The head of the 1 ← 0 band of ²⁰⁹Bi³⁷Cl

For the ³Σ⁻ state of ²⁰⁹Bi³⁷Cl, with electron spin ignored, let ρ = r/(2.463 Å) > 0 be the scaled bond length and z = 1 − 1/ρ. At rotational quantum number J, in cm⁻¹,

H_J = 0.08847(−d²/dρ² + J(J + 1)/ρ²) + V, V = 306500z² − 445000z³ − 219000z⁴ − 440000z⁵ + 22000000z⁶.

The constant B = 0.08847 belongs to the reduced mass 31.41 u. V was fitted to CCSD(T)/def2-TZVPP energies from 2.25 to 2.77 Å (rms error 0.8 cm⁻¹ about its unrounded minimum) and made to keep a single well outside that range; the rounded numbers define H_J.

Its eigenvalues are E(v, J), v = 0, 1, …. The R branch has lines R(J) = E(1, J + 1) − E(0, J). Find a J at which they stop rising and turn back, and prove it. All claims are about this model, not about experiment.

Bounds, including derived ones, are rounded outwards (lower ones down, upper ones up). Widths come from the rounded bounds, not all of which are printed.

An uncertified grid solution has rotational constants B₀ = 0.0882948 and B₁ = 0.0879434. With m = J + 1 the lines are then near 327.18 + 0.1762382m − 0.0003514m², highest at J ≈ 249.8. The centrifugal term −4Dm³, with D = 0.08847²/306500 = 2.55×10⁻⁸, moves this to 227.1, and the grid's own lines peak at J = 221. A proof needs opposite signs for

R(221) − R(220) = E(1, 222) − E(1, 221) − E(0, 221) + E(0, 220),
R(222) − R(221) = E(1, 223) − E(1, 222) − E(0, 222) + E(0, 221).

Upper bounds alone decide neither. Sharp lower bounds up to v = 1 need a rough one on v = 2. Sturm's theorem gives V ≥ 232000(z + 0.003)² − 10 on z < 1. This Kratzer potential has the exact levels 232000·1.003²·(1 − g/n²) − 10, with g = 232000/0.08847 = 2622357.86 and n = v + ½ + √(g + (J + ½)²). Hence E(2, 220) ≥ 4937.9 (n = 1636.812734), E(2, 221) ≥ 4975.6 (n = 1636.947953), E(2, 222) ≥ 5013.5 (n = 1637.083773) and E(2, 223) ≥ 5051.6 (n = 1637.220194).

At J = 222, the 2 functions ρ^(1810.6 + k) exp(−1780ρ), k = 0, 1, have Ritz values θ = 4472.387, 4782.004, rounded up. The residuals (H − θᵢ)φᵢ of the Ritz vectors have the Gram matrix

G ≈ [24.13, −3.509; −3.509, 93.57].

The distances to 5013.5 are d = 541.1, 231.5. Lehmann's lower bounds are the eigenvalues of the matrix form of Temple's formula,

θᵢδᵢⱼ − Gᵢⱼ/√(dᵢdⱼ) ≈ [4472.342, 0.010; 0.010, 4781.599],

namely E(0, 222) ≥ 4472.342 and E(1, 222) ≥ 4781.599.

The table's first two rows take their upper bounds from ρ^1810.6 to ρ^1811.6, times exp(−1780ρ), and each later row adds one power at either end. Widths of enclosures are relative to 2B = 0.17694, the spacing of lines near the band's origin. Bounds that are not printed are kept to 7 decimals. Lehmann's times leave out optimizing the Kratzer potential and the exponents.

lower bounds | width of E(0, 222) | width of E(1, 222) | R(221) − R(220) | R(222) − R(221) | time
Kratzer | 10100% | 26900% | [−66, 66] | [−66, 66] | 200 ms
Lehmann, 2 functions | 25% | 229% | [−0.46, 0.46] | [−0.46, 0.46] | 20 ms
Lehmann, 4 functions | 0.14% | 227% | [−0.41, 0.41] | [−0.41, 0.41] | 20 ms
Lehmann, 6 functions | 0.011% | 0.18% | [0.00051, 0.00119] | [−0.00039, 0.00028] | 30 ms
Lehmann, 8 functions | 5.7×10⁻⁵% | 0.0021% | [0.0008419, 0.0008487] | [−0.0000632, −0.0000547] | 30 ms
Lehmann, 10 functions | 5.7×10⁻⁵% | 0.00011% | [0.0008453, 0.0008460] | [−0.0000589, −0.0000583] | 40 ms

Both signs are first decided with 8 functions. The last row gives

J | E(0, J) | E(1, J + 1) | R(J)
220 | [4396.3799371, 4396.3799372] | [4743.9911473, 4743.9911476] | [347.6112101, 347.6112105]
221 | [4434.2897404, 4434.2897405] | [4781.9017963, 4781.9017965] | [347.6120558, 347.6120561]
222 | [4472.3607919, 4472.3607920] | [4819.9727892, 4819.9727894] | [347.6119972, 347.6119975]

So the R branch of ²⁰⁹Bi³⁷Cl turns back at J = 221, about 20.4 cm⁻¹ above the band's origin. The rigid estimate 249.8 is 29 lines too late, and the corrected one, 227.1, is 6 lines too late.

Gaps and ratios use the printed bounds unless stated. Intermediate decimals and uncertified values are each rounded from full precision.